Consistent marginals for a spin-½ chain of period two with YYX and Z terms

Each cell n ∈ ℤ has two spins ½, with Pauli matrices (Xₙ, Yₙ, Zₙ) and (X′ₙ, Y′ₙ, Z′ₙ), and

H = Σₙ [−Y′ₙYₙ₊₁X′ₙ₊₁ − 0.75 Z′ₙ + Zₙ].

Bound the ground-state energy per cell, e, by requiring a cluster's density matrix to look translation invariant.

Gaps and percentages come from the printed, rounded numbers, unless stated otherwise.

On the consecutive sites 1, 1′, 2, 2′ (written 1…2′), sharing each term equally among its copies gives

K = −Y′₁Y₂X′₂ − (3/8) (Z′₁ + Z′₂) + (1/2) (Z₁ + Z₂),

whose translates add up to H. The lowest of the 16 levels of K is −(2 + √41)/4 ≈ −2.1008. So e ≥ −2.101 (bounds are verified and rounded outwards). Averaged over translations, the true state has the same reduced density matrix (marginal) on sites 1, 1′ and on 2, 2′, and minimizing ⟨K⟩ under that condition raises the bound to −1.953. To see what matters, each row below requires one more operator to have the same mean on all its copies in the cluster. Each was picked for its gain and simplicity, from up to 13 tried at that step.

operator | copies' means in the previous optimal density matrix | e ≥ | part of the full gain so far
Zₙ | −1.00, −0.78 | −2.016 | 57%
ZₙZ′ₙ | −0.75, −1.00 | −1.955 | 99%

The multipliers of these conditions add terms that cancel between translates. Rounded, they give the certificate

K′ = −Y′₁Y₂X′₂ − 0.375 Z′₁ − 0.375 Z′₂ − 0.26 Z₁ + 1.26 Z₂ + 0.33 Z₁Z′₁ − 0.33 Z₂Z′₂.

The lowest of the 16 levels of K′ is −1.9556. So e ≥ −1.956. The last row's −1.955 uses the multipliers before rounding, and the full −1.953 uses all the conditions, in separate certificates.

On sites 1′…3′, equal shares give −1.97475, and equal marginals on 1′, 2, 2′ and on 2′, 3, 3′ give −1.930763.

operator | copies' means in the previous optimal density matrix | e ≥ | part of the full gain so far | lost if only this row is dropped (from unrounded values)
Z′ₙ | 0.91, 0.82, 0.91 | −1.93615 | 88% | 99.7%
X′ₙXₙ₊₁X′ₙ₊₁ | 0.324, 0.348 | −1.93598 | 88% | 12%
Y′ₙXₙ₊₁Y′ₙ₊₁ | −0.359, −0.313 | −1.93089 | 99.7% | 12%

Rounded, the multipliers of these conditions give

K″ = −0.5 Y′₁Y₂X′₂ − 0.5 Y′₂Y₃X′₃ + 0.04 Z′₁ − 0.83 Z′₂ + 0.04 Z′₃ + 0.5 Z₂ + 0.5 Z₃ − 0.22 X′₁X₂X′₂ + 0.22 X′₂X₃X′₃ − 0.22 Y′₁X₂Y′₂ + 0.22 Y′₂X₃Y′₃.

The lowest of the 32 levels of K″ is −1.93109. So e ≥ −1.93109. The last row's −1.93089 uses the multipliers before rounding, and the full −1.930763 uses all the conditions, in separate certificates.

Matrix-product states of bond dimension χ give e ≤ −1.93062 (χ = 2) and −1.930723 (χ = 4 to 32). The best product state found has −1.750000, so the correlation energy is about 0.180723. The table's three lower bounds impose no condition, equal means for the terms of H, and equal marginals. The gap from the third to −1.930723 is given relative to the correlation energy.

best cluster tried of each length | states | no condition | terms of H | marginals | gap | time
1′, 2, 2′ | 8 | −2.016 | −2.016 | −2.016 | 47% | 0.02 s
1…2′ | 16 | −2.101 | −2.016 | −1.953 | 12% | 0.02 s
1′…3′ | 32 | −1.97475 | −1.93615 | −1.930763 | 0.022% | 0.02 s
1…3′ | 64 | −2.010 | −1.93615 | −1.930746 | 0.013% | 0.07 s
1…4 | 128 | −2.031 | −1.93615 | −1.930746 | 0.013% | 0.3 s
1…4′ | 256 | −1.984 | −1.9342 | −1.930746 | 0.013% | 5 s

Hence −1.930746 ≤ e ≤ −1.930723. The lower bound comes from the marginals on sites 1…3′, by a separate certificate that is not printed. On sites 1…4′, operators outside H close 99% of the gap left at −1.9342.

uncertified mean | optimum on 4 spins | on 8 | trial state
Y′ₙYₙ₊₁X′ₙ₊₁ | 0.405 | 0.330 | 0.330
Z′ₙ | 0.850 | 0.880 | 0.881
Zₙ | −0.910 | −0.940 | −0.940
ZₙZ′ₙ | −0.910 | −0.940 | −0.940

The optimum has entropy 0.27 bits on sites 1…2′ but 0.52 on 1, 1′, a drop that no translation-invariant state can have. On 1…4′ the drop is 0.19 bits.

With coefficient g on O = Zₙ, equal marginals within sites 1…4 and freshly optimized trial states with χ ≤ 16 give:

g | e ≥ | e ≤ | product state | gap | ⟨O⟩ at the optimum | in the trial state
0.25 | −1.23882 | −1.23848 | −1.00000 | 0.14% | −0.899 | −0.901
0.5 | −1.46601 | −1.46589 | −1.25000 | 0.056% | −0.917 | −0.917
1 | −1.930746 | −1.930723 | −1.750000 | 0.013% | −0.940 | −0.940
1.5 | −2.404829 | −2.404821 | −2.250000 | 0.0052% | −0.955 | −0.955
2 | −2.885106 | −2.885103 | −2.750000 | 0.0022% | −0.965 | −0.965